Bose–Bose mixture on the tetragonal lattice at filling 1/4 + 1/4

Each site of the infinite tetragonal lattice (square layers directly above one another) holds any number of bosons a and b, with n = n_a + n_b. A site has 4 in-plane bonds and 2 interlayer bonds.
H = −Σ_in-plane K_ij − ¼ Σ_interlayer K_ij + Σ u_i, with K_ij = a_i†a_j + b_i†b_j + h.c. and u = 5n_a(n_a − 1) + 10n_b(n_b − 1) + (15/2)n_a n_b.
Bound e, the lowest energy per site at mean density ⟨n_a⟩ = 1/4 and ⟨n_b⟩ = 1/4.

Bounds and percentage ranges are rounded outwards (lower ends down, upper ends up). Gaps and other percentages come from the printed numbers.

Anderson's bound writes H as a sum of overlapping cluster Hamiltonians h, each at least its lowest level. A chemical potential handles the density: replacing u by v = u + 2n shifts e by 1. Each h conserves N = Σ n, so small N can be diagonalized (levels at or near the minimum are rounded down, to certified floors). For the tail of large N, h is bounded by a sum of one-site floors, since ±K_ij ≤ n_i + n_j, and minimizing over the composition gives u ≥ (115/24)n² − 5n_a − 10n_b. Of the coefficients of n_a and n_b, the lower is used for n.
An in-plane bond has h = −K₁₂ + (2/9)(v₁ + v₂). On |a, b⟩, |ab, 0⟩ (symmetrized) it is [8/9, −2; −2, 23/9]. For N = 0…4 the lowest levels, with their (N_a, N_b), are 0, −0.5556 (1, 0), −0.444 (1, 1), 0.683 (2, 1), 2.881 (3, 1). For whole n the floor is (115/108)n² − (25/9)n ≥ 3n − 7.75 on each end, so h ≥ 3N − 15.5, which is at least −0.5 from N = 5 on.
An interlayer bond has 1/4 times the h of an in-plane bond.
So e ≥ −1 + 2 × (−0.5556) − 0.1389 ≥ −2.251.

Trial states bound e from above. The best Gutzwiller product of one-site states that was found has probabilities P(0), P(1), … ≈ 0.534, 0.433, 0.033, <0.001, … with |⟨a⟩| = 0.47 and |⟨b⟩| = 0.45. From its unrounded amplitudes, on-site energy 0.319 and hopping −1.912 give e ≤ −1.593. Products of clusters of 2 sites, holding 1/4 of the in-plane bonds, give −1.604. Those of 3 sites, holding 1/3 of the in-plane bonds, give −1.607.

In the table, a cluster's bonds first have equal weights within a class, each with its share of its ends. Then each u, n_a, n_b and bond gets its own weight. The chemical potential is optimized for every entry. Sectors up to the listed N are certified one by one, on symmetric states, which hold the lowest level by Perron–Frobenius. Gaps from the reweighted bounds to −1.607 are relative to T = 1.92, the size of the hopping energy in the cluster product.
clusters | sites | N ≤ | states in the largest sector | e ≥ (equal) | e ≥ (reweighted) | gap | seconds
bonds | 2, 2 | 18 | 50 | −2.251 | −2.251 | 34% | 1
pairs of adjacent bonds of one class | 3, 3 | 8 | 117 | −1.971 | −1.970 | 19% | 0.7
4-rings | 4, 4 | 10 | 784 | −1.967 | −1.956 | 18% | 2

Once averaged over the lattice's symmetries, a state has the same ⟨n⟩, ⟨u⟩ and ⟨K⟩ throughout each class, and reweighting exploits that. The optimum of the equally weighted 4-rings has these uncertified averages:
part | averages | its best share of the class's u or K
α: 4 sites of degree 2 | ⟨n⟩ = 0.50, ⟨u⟩ = 0.176 | 0.78
4 in-plane bonds α–α | ⟨K⟩ = 0.95 | 0.87
β: 4 sites of degree 2 | ⟨n⟩ = 0.50, ⟨u⟩ = 0.141 | 0.22
2 in-plane bonds β–β | ⟨K⟩ = 0.98 | 0.13
2 interlayer bonds β–β | ⟨K⟩ = 0.85 | 1.00
After reweighting, ⟨u⟩ = 0.176 on sites, ⟨K⟩ = 0.95 on in-plane bonds and ⟨K⟩ = 0.95 on interlayer bonds. Leaving the weights of n, of u or of the bonds unoptimized gives −1.956, −1.963 or −1.966. With all weights free, also making equivalent sites agree on every P(n) up to n = 4 adds nothing visible. Thus −1.956 ≤ e ≤ −1.607, and the Gutzwiller bound is too high by 0.72% to 19% of T.

With the hopping scaled by s, using reweighted 4-rings:
s | e ≥ | Gutzwiller e ≤
1/4 | −0.434 | −0.315
1/2 | −0.917 | −0.696
3/4 | −1.429 | −1.128
5/4 | −2.493 | −2.081
3/2 | −3.036 | −2.583
2 | −4.135 | −3.618
As e is concave in s, the true hopping energy at s = 1 is at least (−4.135 + 1.607)/1 = −2.528 and at most (−1.607 + 0.434)/0.75 = −1.564.